Which orbitals give the best lower bound from a few operators: 6 electrons in 5 orbitals of SiF⁻ at 2.10 Å

SiF⁻, with its nuclei 2.10 Å apart along z. We keep 6 electrons in 5 localized RHF/cc-pVDZ orbitals, and freeze the other 18. Filled in the mean field: 1 = s(Si), 2 = σ(Si–F), 3 = px(Si). Empty: 4 = py(Si), 5 = σ*(Si–F).

Let a_p and b_p remove an up and a down electron from orbital p, and E_pq = a_p†a_q + b_p†b_q. Then H = Σ h_pq E_pq + ½ Σ (pq|rs) (E_pq E_rs − δ_qr E_ps) is defined by these rounded integrals, with h_pq = h_qp and (pq|rs) = (qp|rs) = (rs|pq). Any others are set to zero. That can drop small repulsion integrals, apart from their mean field, which we add to h. With that and the rounding, this H is only a model of the active space. Energies are in millihartree.
h11 = −1829, h22 = −2415, h33 = −1460, h44 = −1544, h55 = −1591, h12 = −106, h15 = −126, h25 = 69
(11|11) = 410, (11|22) = 256, (11|33) = 349, (11|44) = 369, (11|55) = 348, (22|22) = 880, (22|33) = 248, (22|44) = 274, (22|55) = 421, (33|33) = 338, (33|44) = 313, (33|55) = 306, (44|44) = 372, (44|55) = 327, (55|55) = 378
(12|12) = 7, (13|13) = 75, (14|14) = 81, (15|15) = 61, (23|23) = 2, (24|24) = 3, (25|25) = 92, (34|34) = 19, (35|35) = 19, (45|45) = 22
(11|12) = −2, (11|15) = −17, (11|25) = 40, (22|12) = 14, (22|15) = 74, (22|25) = −183, (33|12) = 2, (33|15) = 5, (33|25) = 29, (44|12) = 4, (44|15) = 11, (44|25) = 27, (55|12) = 10, (55|15) = 25, (55|25) = −9
(12|15) = 18, (12|25) = 7, (13|35) = 9, (14|45) = 13, (15|25) = −5, (23|35) = 6, (24|45) = 5

E₀ is the lowest energy of this finite-basis H for 6 electrons with total spin 0. ⟨H⟩ is linear in the moments γ_pq = ⟨E_pq⟩ and Γ(pq|rs) = ⟨E_pq E_rs⟩ − δ_qr γ_ps, the spin-free one- and two-electron reduced density matrices (RDMs). As H is real, we can take the state to be real, with γ_pq = γ_qp and Γ(pq|rs) = Γ(rs|pq) = Γ(qp|sr). Minimizing ⟨H⟩ over all values of the moments that meet a chosen set of necessary conditions is a semidefinite program, and gives a lower bound (the variational 2-RDM method, or bootstrap).

Our operators are the excitations E_pq, the triplet excitations M_pq = √6 b_p†a_q, the singlet pairs S_pq = b_q a_p + b_p a_q, the triplet pairs T_pq = √6 a_q a_p, the hole pairs S† and T†, and c_p = √2 a_p and c†. The square roots only clear fractions. Averaging a state over all directions of its spin leaves γ and Γ unchanged, so we always do so, for trial states too. Then γ and Γ determine the averages of our operators' products. Normal ordering gives
⟨E_pq†E_rs⟩ = δ_pr γ_qs + Γ(qp|rs)
⟨M_pq†M_rs⟩ = 3δ_pr γ_qs − Γ(qp|rs) − 2Γ(qs|rp)
⟨S_pq†S_rs⟩ = Γ(pr|qs) + Γ(ps|qr)

The N-representability conditions that we impose are:
- Sum rules, two for the number of electrons and one for the total spin: Σ γ_pp = 6, Σ_r Γ(pq|rr) = 5γ_pq and Σ_r Γ(pr|rq) = −γ_pq.
- Box bounds: 0 ≤ γ_pp ≤ 2, 0 ≤ Γ(pp|qq) ≤ 4, and any other γ is within ±1 and Γ within ±2.
- ⟨A†A⟩ ≥ 0 for each single operator A above.
- The square O†O has ⟨O†O⟩ ≥ 0 for every real combination O of the operators in a chosen basis, so that their moment matrix ⟨A†B⟩ is positive semidefinite. It has a block for each type of operator, and the constant 1 counts as type E. Complete blocks give the P (S, T), Q (S†, T†) and G (E, M) conditions.

This H is small enough to diagonalize, so we do that first. To make a trial state, we take the main kets of the exact lowest state, and optimize and round their amplitudes. This trial state, which we don't normalize, gives an upper bound. In its kets, pq creates the singlet pair a_p†b_q† + a_q†b_p†, and pp creates a_p†b_p†.
ψ = 200|11 22 33⟩ − 42|11 22 44⟩ − 22|22 33 44⟩ − 13|22 33 55⟩ − 12|11 33 55⟩ − 6|11 22 55⟩ + 4|22 44 55⟩ + 3|11 25 33⟩ − 3|12 33 55⟩ + 2|11 44 55⟩ − 2|12 33 44⟩ + |33 44 55⟩
Its energy is U ≈ −6559.216, and its correlation energy, counted from its first ket, is 23. The orbitals hold 1.97, 1.99, 1.91, 0.11 and 0.02 electrons. By the gap we mean U minus the lower bound, and by a gain or loss a rise or fall of the lower bound. We also solve with complete blocks beforehand, and use that bound and E₀ to judge our progress and decide when to stop.

We start with these operators in the basis:
Complete blocks: S†, T†
The bound is then −6592.9.

A complete block is the same condition in any orbitals, but a few operators are not, and nor are the box bounds. We add up to 16 operators in these orbitals, and then start again in atom-centred orbitals that span the same space. To set that budget, we made a first run in each set of orbitals, not shown here. Each could go past 16 operators while its gap was still large, but had to stop once it had 28 or more. They added 17 and 16 respectively. We took the smallest number, but at least 16. At each step we look for single operators or small groups that would rule out the current minimizer, and shortlist them, mainly by cheap estimates that use ψ. We try each candidate by solving again, and keep the one that raises the bound most per operator. Those that we show or work through are picked afterwards: the winner, and a sample that favours large gains and violations. Choices are made before rounding, and ties or very near ties are broken arbitrarily. Gains, losses and computed bounds follow from the rounded gaps, so a very small gain or loss shows as zero. Moments, matrix entries, weights and other diagnostics are each rounded from unrounded values, so they can disagree in the last digits, or show as zero when small. Numbers are computed in floating point unless they are called proved. Proved bounds are rounded outwards, and the windows between them come from the printed numbers, as do percentages. By the minimizer we mean the optimal moments, taken near their analytic centre if they aren't unique.

The dual solution is a certificate: it writes ⟨H⟩ as the bound plus nonnegative terms, such as weighted squares. A term's slack is its value in ψ, so the slacks add up to the gap and show where the bound, or ψ, falls short. In a tight certificate, an operator's square can therefore have a large weight only if the operator nearly annihilates ψ. A certificate's split into squares isn't unique, so squares that we quote in different places can come from different splits. If a square averages to −v at the minimizer, forcing it up to zero should raise the bound by about kv²/2, where k is its stiffness. A new operator often gains more than that, since it allows other squares too. One extra solve gives the stiffness of every square: 1/k = gᵀ(∇²Φ)⁻¹g, where g is the gradient of that average with respect to the independent moments, and Φ = −μ Σ log det is the interior-point solver's barrier, summed over the blocks and scalar inequalities, at the central path's point with μ = gap/200.

Step 1. The gap is 33.7. We try 22 candidates, and show 8.
Terms with most slack, taking at most one from each block: the square of S11† + 0.83 S15† + 0.56 S22† + 0.55 S44† + … with weight 18 has 22.
add | lowest eigenvector of the enlarged matrix | eigenvalue −v | eigenvector's square in ψ | k | kv²/2 | gain
E45, E54 | 0.7 E45 + 0.7 E54 | −1.9 | 0.09 | 12 | 22 | 12.4
M14, M24, M54 | 0.7 M24 − 0.7 M54 + 0.3 M14 | −0.18 | 0.14 | 19 | 0.3 | 1.4
M14, M45 | 0.7 M45 − 0.7 M14 | −0.34 | 0.062 | 42 | 2.4 | 2.3
M24, M54 | 0.8 M24 − 0.6 M54 | −0.16 | 0.13 | 17 | 0.2 | 0.9
M45, M54 | 0.7 M45 − 0.7 M54 | −5.8 | 0.26 | 1.4 | 24 | 12.6
S15, S44 | 0.7 S15 + 0.7 S44 | −0.20 | 0.10 | 43 | 0.9 | 2.2
S25, S55 | 0.7 S25 − 0.7 S55 | −0.14 | 0.027 | 110 | 1.1 | 2.1
S44, S55 | 0.7 S55 + 0.7 S44 | −3.9 | 0.18 | 3.1 | 24 | 12.4
We keep M45 and M54.

Step 2. The gap is 21.10. We try 22 candidates, and show 9.
Terms with most slack: the square of S15† + 0.84 S11† + 0.53 S22† + 0.37 S44† + … with weight 31 has 10.
(a) The minimizer has Γ(14|54) = −0.30 (0.00 in ψ; coefficient 26 in ⟨H⟩, counting every term with this moment), Γ(11|55) = 0.01, Γ(15|51) = −0.01 and Γ(44|44) = 0.17. For O = S15 + 0.8 S44,
⟨O†O⟩ = [Γ(11|55) + Γ(15|51)] + 1.28Γ(44|44) + 3.2Γ(14|54) = 0.00 + 0.22 − 0.96 = −0.74, against 0.15 in ψ.
Adding S15 and S44 would give the enlarged matrix the lowest eigenvalue −0.45, whose eigenvector's square has stiffness 57, which suggests a gain of 5.8. They gain 6.70.
(b) The minimizer has γ44 = 0.18, γ55 = 0.02, Γ(11|44) = 0.11, Γ(14|41) = −0.05, Γ(44|55) = 0.03 and Γ(45|54) = −0.02. For O = M45 − 0.8 M14,
⟨O†O⟩ = [3γ55 − 2Γ(44|55) − Γ(45|54)] + 0.64[3γ44 − 2Γ(11|44) − Γ(14|41)] + 4.8Γ(14|54) = 0.02 + 0.24 − 1.44 = −1.18, against 0.10 in ψ.
Adding M14 would give eigenvalue −0.73 and stiffness 59, so we expect 16. It gains 7.26.
Gains from other candidates: E14, E41 and E45 → 6.22; E14 and E45 → 6.22; M24 → 0.15; M25 and M44 → 1.69; M41 → 0.07; M42 → 0.18; S15 and S55 → 1.67.
We keep M14, which moves an electron from py(Si) to s(Si) and flips its spin. Since M14 puts an electron into the nearly full s(Si), it nearly annihilates ψ, and its square averages to only 0.071 there. The new certificate has M14 in the square of M45 − 0.49 M14 − 0.13 M54, with weight 12.

Step 3. The gap is 13.84. We try 22 candidates, and show 10.
Slack in each block or other part of the certificate, leaving out any that rounds to zero: single operators 1.1, M 1.2, S† 10.0, T† 1.5.
Terms with most slack: the square of S22† + 0.94 S11† − 0.58 S25† + 0.41 S33† + … with weight 44 has 5.5; the square of M45 − 0.49 M14 − 0.13 M54 with weight 12 has 1.2.
(a) The minimizer has Γ(25|55) = 0.09 (0.00 in ψ; coefficient −18 in ⟨H⟩), Γ(22|55) = 0.02, Γ(25|52) = −0.02 and Γ(55|55) = 0.02. For O = S25 − 0.9 S55,
⟨O†O⟩ = [Γ(22|55) + Γ(25|52)] + 1.62Γ(55|55) − 3.6Γ(25|55) = 0.00 + 0.03 − 0.32 = −0.29, against 0.047 in ψ.
Adding S25 and S55 would give eigenvalue −0.17 and stiffness 130, so we expect 1.9. They gain 2.61.
(b) The minimizer has Γ(15|55) = −0.12 (0.00 in ψ; coefficient 50 in ⟨H⟩) and Γ(25|55) = 0.09 (0.00 in ψ; coefficient −18 in ⟨H⟩). For A = M55, B = M15 and C = M25,
⟨A†A⟩ = 3γ55 − 3Γ(55|55) = 0
⟨A†B⟩ = −3Γ(15|55) = 0.35, ⟨B†B⟩ = 3γ55 − 2Γ(11|55) − Γ(15|51) = 0.06
⟨A†C⟩ = −3Γ(25|55) = −0.28, ⟨B†C⟩ = −2Γ(12|55) − Γ(15|52) = −0.03, ⟨C†C⟩ = 3γ55 − 2Γ(22|55) − Γ(25|52) = 0.05
So O = A − 0.7B + 0.6C has ⟨O†O⟩ = −0.75, against 0.039 in ψ.
Adding M15, M25 and M55 would give eigenvalue −0.41 and stiffness 29, so we expect 2.4. They gain 2.86, though none of them helps alone.
(c) The minimizer has γ55 = 0.02. For O = M55 + 0.9 M25,
⟨O†O⟩ = [3γ55 − 3Γ(55|55)] + 0.81[3γ55 − 2Γ(22|55) − Γ(25|52)] − 5.4Γ(25|55) = 0.00 + 0.03 − 0.49 = −0.46, against 0.028 in ψ.
Adding M25 and M55 would give eigenvalue −0.26 and stiffness 60, so we expect 2.0. They gain 2.59, though neither helps alone.
Gains from other candidates: E15, E25 and E55 → 2.24; M15 and M55 → 1.26; M42 → 0.39; S15 and S25 → 0.65; S15, S25 and S55 → 3.28; S15 and S55 → 1.17; S24 and S45 → 0.61.
We keep S25 and S55. Since S55 takes an electron from the nearly empty σ*(Si–F), it nearly annihilates ψ, and its square averages to only 0.036 there. The new certificate has S55 in the square of S25 − 0.3 S55, with weight 45.

Step 4. The gap is 11.23. We try 22 candidates, and show 9.
(a) The minimizer has Γ(15|55) = −0.076 (0.00 in ψ; coefficient 50 in ⟨H⟩), γ55 = 0.021, Γ(11|55) = 0.01, Γ(15|51) = −0.01 and Γ(55|55) = 0.02. For O = M55 − 0.9 M15,
⟨O†O⟩ = [3γ55 − 3Γ(55|55)] + 0.81[3γ55 − 2Γ(11|55) − Γ(15|51)] + 5.4Γ(15|55) = 0.00 + 0.04 − 0.41 = −0.37, against 0.026 in ψ.
Adding M15 and M55 would give eigenvalue −0.20 and stiffness 19, so we expect 0.38. They gain 0.27, though neither helps alone.
(b) The minimizer has Γ(25|25) = −0.197 (−0.12 in ψ; coefficient 92 in ⟨H⟩), γ22 = 1.98 and Γ(25|52) = −0.011. For O = E25 + 0.1 E52,
⟨O†O⟩ = [γ55 + Γ(25|52)] + 0.01[γ22 + Γ(25|52)] + 0.2Γ(25|25) = 0.0100 + 0.0197 − 0.0394 = −0.0097, against 0.0046 in ψ.
Adding E25 and E52 would give eigenvalue −0.010 and stiffness 6300, so we expect 0.32. They gain 0.44.
(c) The minimizer has Γ(35|35) = −0.36 (−0.06 in ψ; coefficient 19 in ⟨H⟩) and Γ(15|55) = −0.08 (0.00 in ψ; coefficient 50 in ⟨H⟩). For A = S55, B = S15, C = S33 and D = S22,
⟨A†A⟩ = 2Γ(55|55) = 0.04
⟨A†B⟩ = 2Γ(15|55) = −0.15, ⟨B†B⟩ = Γ(11|55) + Γ(15|51) = 0
⟨A†C⟩ = 2Γ(35|35) = −0.72, ⟨B†C⟩ = 2Γ(13|53) = 0.06, ⟨C†C⟩ = 2Γ(33|33) = 3.72
⟨A†D⟩ = 2Γ(25|25) = −0.39, ⟨B†D⟩ = 2Γ(12|52) = 0.03, ⟨C†D⟩ = 2Γ(23|23) = 0.08, ⟨D†D⟩ = 2Γ(22|22) = 3.95
So O = A + 0.7B + 0.2C + 0.1D has ⟨O†O⟩ = −0.32, against 0.14 in ψ.
Adding S15, S22 and S33 would give eigenvalue −0.22 and stiffness 54, so we expect 1.3. They gain 3.30, and separately they gain 0.67, 0.73 and 0.44.
Gains from other candidates: M15, M44 and M55 → 0.29; M15, M52 and M55 → 0.41; S12, S15 and S33 → 2.42; S15 → 0.67; S22 → 0.73; S33 → 0.44.
We keep S15, S22 and S33. To see why S55 and S22 go together, note that S55|11 33 55⟩ = S22|11 22 33⟩. These kets have amplitudes −12 and 200 in ψ, so they cancel in S55 + 0.06 S22. Its square averages to 0.023 in ψ, against 0.036 for S55 alone. The new certificate has S22 in the square of S55 − 0.84 S25 + 0.4 S15 + 0.11 S22 + …, with weight 23, and its cross terms with S22 supply 4.0 of the coefficient 14 of Γ(12|52) in ⟨H⟩.

Step 5. The gap is 7.93. We try 22 candidates, and show 8.
Terms with most slack: the square of S11† + 0.88 S22† − 0.39 S12† + 0.22 S55† + … with weight 70 has 2.7; the square of M45 − 0.47 M14 − 0.17 M54 with weight 11 has 1.2.
(a) The minimizer has Γ(45|45) = −0.032 (0.03 in ψ; coefficient 22 in ⟨H⟩), Γ(15|15) = −0.22 (−0.13 in ψ; coefficient 61 in ⟨H⟩), Γ(35|35) = −0.13 (−0.06 in ψ; coefficient 19 in ⟨H⟩), Γ(11|11) = 1.94, Γ(13|13) = 0.06, Γ(14|14) = −0.24, Γ(33|33) = 1.89, Γ(34|34) = −0.34, Γ(44|44) = 0.14 and Γ(55|55) = 0.025. For O = S55 + 0.7 S44 + 0.2 S11 + 0.2 S33,
⟨O†O⟩ = 2Γ(55|55) + 0.98Γ(44|44) + 0.08Γ(11|11) + 0.08Γ(33|33) + 2.8Γ(45|45) + 0.8Γ(15|15) + 0.8Γ(35|35) + 0.56Γ(14|14) + 0.56Γ(34|34) + 0.16Γ(13|13) = 0.494 (diagonal) − 0.685 (cross terms) = −0.191, against 0.040 in ψ.
Adding S11 and S44 would give eigenvalue −0.14 and stiffness 130, so we expect 1.3. They gain 2.57, and separately they gain 1.22 and 0.71.
(b) The minimizer has Γ(35|35) = −0.127 (−0.06 in ψ; coefficient 19 in ⟨H⟩) and Γ(44|44) = 0.143. For O = S55 + 0.6 S44 + 0.2 S33,
⟨O†O⟩ = 2Γ(55|55) + 0.72Γ(44|44) + 0.08Γ(33|33) + 2.4Γ(45|45) + 0.8Γ(35|35) + 0.48Γ(34|34) = 0.050 + 0.103 + 0.151 − 0.077 − 0.102 − 0.163 = −0.038, against 0.089 in ψ.
Adding S44 would give eigenvalue −0.062 and stiffness 150, so we expect 0.29. It gains 0.71.
Gains from other candidates: E25 and E52 → 0.31; M15 and M51 → 0.10; M24 → 0.04; M25 and M52 → 0.62; S11 → 1.22; S11, S12 and S44 → 3.60.
We keep S11 and S44. Note that S55|22 33 55⟩ = S11|11 22 33⟩. These kets have amplitudes −13 and 200 in ψ, so they cancel in S55 + 0.065 S11. Its square averages to 0.019 in ψ, against 0.036 for S55 alone. The new certificate has S11 in the square of S55 − 0.17 S25 + 0.14 S44 + 0.1 S11 + …, with weight 43, and its cross terms with S11 supply 17 of the coefficient 61 of Γ(15|15) in ⟨H⟩.

In tables, O combines the new operators, and perhaps some already in the basis, so that its square has a negative average at the minimizer.

Steps 6 to 9, showing only what we keep:
step | gap | add | O | ⟨O†O⟩ | in ψ | gain
6 | 5.36 | S12 | S55 + 0.1 S11 − 0.1 S12 + 0.1 S22 | −0.017 | 0.025 | 1.03
7 | 4.33 | M11, M12, M15 | M11 + 0.6 M15 − 0.4 M12 | −0.065 | 0.017 | 1.45
8 | 2.876 | M41 | M14 − 0.6 M45 − 0.3 M54 − 0.1 M41 | −0.039 | 0.024 | 0.147
9 | 2.729 | M21 | M11 + 0.5 M21 | −0.0049 | 0.0023 | 0.087

With 16 operators added, the bound is −6561.858 and the gap is 2.642.

The sum-of-squares certificate for the conditions that we chose, rounded to rational numbers and verified in exact arithmetic, proves E₀ ≥ −6561.858. These are some of its main squares:
weight | operator | slack
270 | S22† − 0.39 S25† + 0.06 S12† + 0.06 S55† + … | 0.17
127 | S11† + 0.15 S44† + 0.14 S33† + 0.08 S55† + … | 0.18
66 | S55 − 0.24 S25 + 0.08 S22 + 0.08 S44 + … | 0.32
Note that S22†|11 33 55⟩ = S55†|11 22 33⟩. These kets have amplitudes −12 and 200 in ψ, so they cancel in S22† + 0.06 S55†. Its square averages to 0.00004 in ψ, against 0.014 for S22† alone.

With the trial state, we have proved −6561.858 ≤ E₀ ≤ −6559.215, a window of 2.643, or 11% of ψ's correlation energy. Our earlier diagonalization gave E₀ ≈ −6559.412, so the lower bound is off by 2.446 and the upper by 0.197.

Now take atom-centred orbitals. In terms of the first set of orbitals χ, they are:
1 = s(Si) ≈ χ1
2 = p(Si→F) ≈ 0.36χ2 + 0.93χ5
3 = sp(F→Si) ≈ 0.93χ2 − 0.36χ5
4 = px(Si) ≈ χ3
5 = py(Si) ≈ χ4
The integrals are rounded afresh, so E₀ may change a little:
h11 = −1830, h22 = −1650, h33 = −2356, h44 = −1459, h55 = −1544, h12 = −157, h13 = −51, h23 = −225
(11|11) = 410, (11|22) = 363, (11|33) = 241, (11|44) = 349, (11|55) = 369, (22|22) = 396, (22|33) = 340, (22|44) = 318, (22|55) = 339, (33|33) = 1025, (33|44) = 236, (33|55) = 263, (44|44) = 338, (44|55) = 313, (55|55) = 372
(12|12) = 66, (13|13) = 2, (14|14) = 75, (15|15) = 81, (23|23) = 11, (24|24) = 21, (25|25) = 23, (35|35) = 2, (45|45) = 19
(11|12) = −16, (11|13) = 4, (22|12) = 32, (22|13) = 4, (22|23) = 16, (33|12) = 70, (33|13) = −17, (33|23) = 9, (44|12) = 6, (44|23) = 2, (55|12) = 11, (55|23) = 3
(12|13) = −5, (12|23) = 14, (14|24) = 8, (14|34) = −3, (15|25) = 12, (15|35) = −4, (25|35) = −2

As before, we first diagonalize H, solve with complete blocks, and make a trial state:
ψ = 200|11 33 44⟩ + 85|11 23 44⟩ − 40|11 33 55⟩ − 22|33 44 55⟩ + 20|11 22 44⟩ − 17|11 23 55⟩ − 15|22 33 44⟩ − 10|23 44 55⟩ − 7|11 22 33⟩ − 4|11 22 55⟩ − 4|13 22 44⟩ + 4|22 33 55⟩ − 2|13 44 55⟩ − 2|22 44 55⟩
Its energy is U ≈ −6560.364, and its correlation energy, counted from the determinant of its most occupied natural orbitals, is 23. The orbitals hold 1.97, 0.29, 1.72, 1.92 and 0.10 electrons.

With the same starting basis, the bound is −6592.6.

Step 1. The gap is 32.2. We try 22 candidates, and show 10.
Terms with most slack: the square of S11† + 0.66 S33† − 0.63 S13† + 0.59 S12† + … with weight 21 has 21.
(a) The minimizer has Γ(25|25) = −1.65 (0.02 in ψ; coefficient 23 in ⟨H⟩), γ22 = 0.30, γ55 = 0.09, Γ(22|55) = 0.03 and Γ(25|52) = −0.03. For O = M25 − 0.9 M52,
⟨O†O⟩ = [3γ55 − 2Γ(22|55) − Γ(25|52)] + 0.81[3γ22 − 2Γ(22|55) − Γ(25|52)] + 5.4Γ(25|25) = 0.24 + 0.70 − 8.91 = −7.97, against 1.0 in ψ.
Adding M25 and M52 would give eigenvalue −4.4 and stiffness 1.6, so we expect 15. They gain 8.6.
(b) The minimizer has Γ(22|22) = 0.03 and Γ(55|55) = 0.08. For O = S22 + S55,
⟨O†O⟩ = 2Γ(22|22) + 2Γ(55|55) + 4Γ(25|25) = 0.06 + 0.16 − 6.60 = −6.38, against 0.34 in ψ.
Adding S22 and S55 would give eigenvalue −3.2 and stiffness 3.5, so we expect 18. They gain 9.2.
(c) For O = E25 + 0.9 E52,
⟨O†O⟩ = [γ55 + Γ(25|52)] + 0.81[γ22 + Γ(25|52)] + 1.8Γ(25|25) = 0.06 + 0.22 − 2.97 = −2.69, against 0.35 in ψ.
Adding E25 and E52 would give eigenvalue −1.5 and stiffness 10, so we expect 11. They gain 7.7.
Gains from other candidates: E25, E52 and E53 → 8.3; M24 and M42 → 0.5; M25, M35 and M52 → 9.3; M25, M52 and M53 → 11.2; M35 and M52 → 9.1; S22, S23 and S55 → 9.6; S23 and S55 → 6.9.
We keep S22 and S55. The new certificate has S55 in the square of S22 + 0.82 S55, with weight 2.0, and its cross terms with S55 supply 6.7 of the coefficient 23 of Γ(25|25) in ⟨H⟩.

Step 2. The gap is 22.98. We try 22 candidates, and show 8.
Terms with most slack: the square of S11† + 0.74 S12† − 0.71 S13† + 0.71 S33† + … with weight 25 has 11.
The off-diagonal moments that lower the minimizer's energy most, relative to ψ, are γ23 = 0.72 (0.68 in ψ; coefficient −450 in ⟨H⟩), Γ(12|33) = −0.09 (0.01 in ψ; coefficient 140 in ⟨H⟩), Γ(15|15) = −0.40 (−0.21 in ψ; coefficient 81 in ⟨H⟩) and Γ(12|12) = −0.22 (−0.11 in ψ; coefficient 66 in ⟨H⟩).
add | eigenvector | −v | in ψ | k | kv²/2 | gain
E12, E32, E33 | 0.8 E32 − 0.4 E33 − 0.4 E12 | −0.10 | 0.022 | 540 | 2.7 | 4.25
E23, E32, E33 | 0.9 E32 − 0.4 E33 + 0.1 E23 | −0.10 | 0.018 | 440 | 2.2 | 4.50
M15, M52, M53 | 0.7 M52 − 0.6 M15 − 0.4 M53 | −0.81 | 0.079 | 13 | 4.3 | 6.99
S11 | 0.7 S55 + 0.7 S22 + 0.2 S11 | −0.19 | 0.16 | 43 | 0.78 | 0.69
S12 | 0.7 S55 + 0.6 S12 + 0.4 S22 | −0.28 | 0.25 | 43 | 1.7 | 1.74
S12, S13 | 0.6 S12 + 0.6 S55 + 0.4 S22 − 0.3 S13 | −0.56 | 0.11 | 51 | 8.0 | 8.79
S12, S13, S23 | 0.6 S12 + 0.6 S55 + 0.4 S22 − 0.3 S13 + … | −0.62 | 0.11 | 49 | 9.4 | 9.64
S23 | 0.7 S22 + 0.5 S55 − 0.4 S23 | −0.12 | 0.15 | 55 | 0.40 | 0.39
We keep S12 and S13. The operator S13 − 2.5 S12 takes an electron from the antibonding combination of sp(F→Si) and p(Si→F), φ3 − 2.5φ2 (where φ_p is orbital p), which holds only 0.018 electrons. So its square averages to only 0.067 in ψ, against 1.7 for S13 alone. The new certificate has S13 in the square of S12 − 0.45 S13 + 0.16 S22 + 0.15 S55, with weight 48.

Step 3. The gap is 14.19. We try 22 candidates, and show 10.
Terms with most slack: the square of S33† + 0.69 S11† − 0.39 S13† + 0.31 S44† + … with weight 64 has 6.0; the square of T35† − 0.86 T15† + 0.45 T25† with weight 19 has 1.6.
add | eigenvector | −v | in ψ | k | kv²/2 | gain
E32, E33 | 0.9 E32 − 0.4 E33 | −0.091 | 0.017 | 520 | 2.2 | 2.71
M11, M13 | 0.9 M11 − 0.4 M13 | −0.014 | 0.010 | 1700 | 0.17 | 0.41
M22, M23, M32 | 0.7 M22 + 0.7 M32 − 0.2 M23 | −0.12 | 0.001 | 240 | 1.7 | 5.39
M24, M42, M43 | 0.9 M42 − 0.4 M43 − 0.3 M24 | −0.66 | 0.38 | 3.9 | 0.85 | 1.50
M34, M42, M43 | 0.8 M42 + 0.4 M34 − 0.4 M43 | −0.42 | 0.11 | 9.3 | 0.82 | 1.27
M52, M53 | 0.9 M52 − 0.4 M53 | −0.37 | 0.079 | 5.6 | 0.38 | 0.38
S23, S33 | 0.8 S23 − 0.5 S22 − 0.3 S33 − 0.2 S55 + … | −0.37 | 0.042 | 41 | 2.8 | 4.42
S23, S33, S44 | 0.7 S22 − 0.6 S23 + 0.3 S55 + 0.3 S44 + … | −0.65 | 0.17 | 19 | 4.0 | 6.78
S23, S44 | 0.8 S22 − 0.4 S23 + 0.4 S55 + 0.3 S44 + … | −0.54 | 0.22 | 18 | 2.6 | 3.00
S44 | 0.9 S22 + 0.4 S55 + 0.3 S44 − 0.05 S13 + … | −0.36 | 0.21 | 24 | 1.6 | 2.08
We keep S23, S33 and S44. Note that S55|11 33 55⟩ = S44|11 33 44⟩. These kets have amplitudes −40 and 200 in ψ, so they cancel in S55 + 0.2 S44. Its square averages to 0.050 in ψ, against 0.20 for S55 alone. The new certificate has S44 in the square of S23 − 0.92 S12 − 0.47 S22 − 0.34 S55 − 0.14 S44 + …, with weight 15, and its cross terms with S44 supply 3.8 of the coefficient 21 of Γ(24|24) in ⟨H⟩.

Step 4. The gap is 7.41. We try 22 candidates, and show 8.
Slack by part: single operators 0.4, S 1.7, S† 4.4, T† 0.9.
Off the diagonal, the energy is lowered most by γ23 = 0.690 (0.678 in ψ; coefficient −450 in ⟨H⟩), Γ(12|12) = −0.18 (−0.11 in ψ; coefficient 66 in ⟨H⟩), Γ(12|33) = −0.012 (0.012 in ψ; coefficient 140 in ⟨H⟩) and Γ(15|15) = −0.242 (−0.212 in ψ; coefficient 81 in ⟨H⟩).
add | eigenvector | −v | in ψ | k | kv²/2 | gain
E12, E13, E21 | 0.7 E12 − 0.7 E13 + 0.1 E21 | −0.024 | 0.0084 | 1800 | 0.52 | 0.34
E52, E53 | 0.9 E52 − 0.4 E53 | −0.010 | 0.017 | 1300 | 0.07 | 0.11
M11, M13 | 0.9 M11 − 0.3 M13 | −0.014 | 0.0045 | 4300 | 0.42 | 0.67
M22, M23 | 0.9 M22 − 0.4 M23 | −0.095 | 0.0022 | 86 | 0.39 | 1.49
M22, M32 | M32 + 0.2 M22 | −0.020 | 0.0062 | 3800 | 0.76 | 0.64
M22, M33 | 0.7 M22 + 0.7 M33 | −0.051 | 0.0019 | 270 | 0.35 | 1.03
M23, M33 | 0.9 M33 + 0.4 M23 | −0.0068 | 0.0045 | 7300 | 0.17 | 0.19
S11 | 0.8 S22 + 0.5 S55 − 0.3 S23 + 0.1 S11 + … | −0.070 | 0.017 | 410 | 1.0 | 0.85
We keep S11, which takes a singlet pair from s(Si).

Steps 5 to 10, showing only what we keep:
step | gap | add | O | ⟨O†O⟩ | in ψ | gain
5 | 6.56 | M22, M23 | M22 − 0.4 M23 | −0.13 | 0.003 | 3.14
6 | 3.42 | M11, M13 | M11 − 0.5 M13 | −0.034 | 0.013 | 0.95
7 | 2.471 | M32 | M32 + 0.2 M22 | −0.013 | 0.0026 | 0.385
8 | 2.086 | M31 | M32 + 0.2 M22 − 0.1 M31 | −0.0069 | 0.0038 | 0.266
9 | 1.820 | M21 | M31 + 0.7 M11 + 0.4 M13 + 0.4 M21 | −0.018 | 0.018 | 0.393
10 | 1.427 | M12 | M12 − 0.8 M13 − 0.1 M21 | −0.042 | 0.015 | 0.338

With 16 operators added, the bound is −6561.453 and the gap is 1.089.

The sum-of-squares certificate for the conditions that we chose, rounded to rational numbers and verified in exact arithmetic, proves E₀ ≥ −6561.453. These are some of its main squares:
weight | operator | slack
138 | S23† + 0.43 S22† + 0.14 S12† − 0.06 S13† + … | 0.03
48 | S22 − 0.72 S23 + 0.21 S33 − 0.09 S12 + … | 0.06
34 | M22 − 0.43 M23 + 0.3 M31 + 0.15 M13 + … | 0.08

With the trial state, we have proved −6561.453 ≤ E₀ ≤ −6560.364, a window of 1.089, or 4.7% of ψ's correlation energy. Our earlier diagonalization gave E₀ ≈ −6560.436, so the lower bound is off by 1.017 and the upper by 0.072.

Each set of orbitals has its own trial state, and complete blocks would leave them gaps of 0.763 and 0.589. So to compare them, we give how far each gap is above that:
operators added, at most | localized orbitals | atom-centred orbitals
0 | 32.9 | 31.6
3 | 13.08 | 22.39
6 | 10.47 | 13.60
10 | 4.60 | 2.83
13 | 3.57 | 1.497
16 | 1.879 | 0.500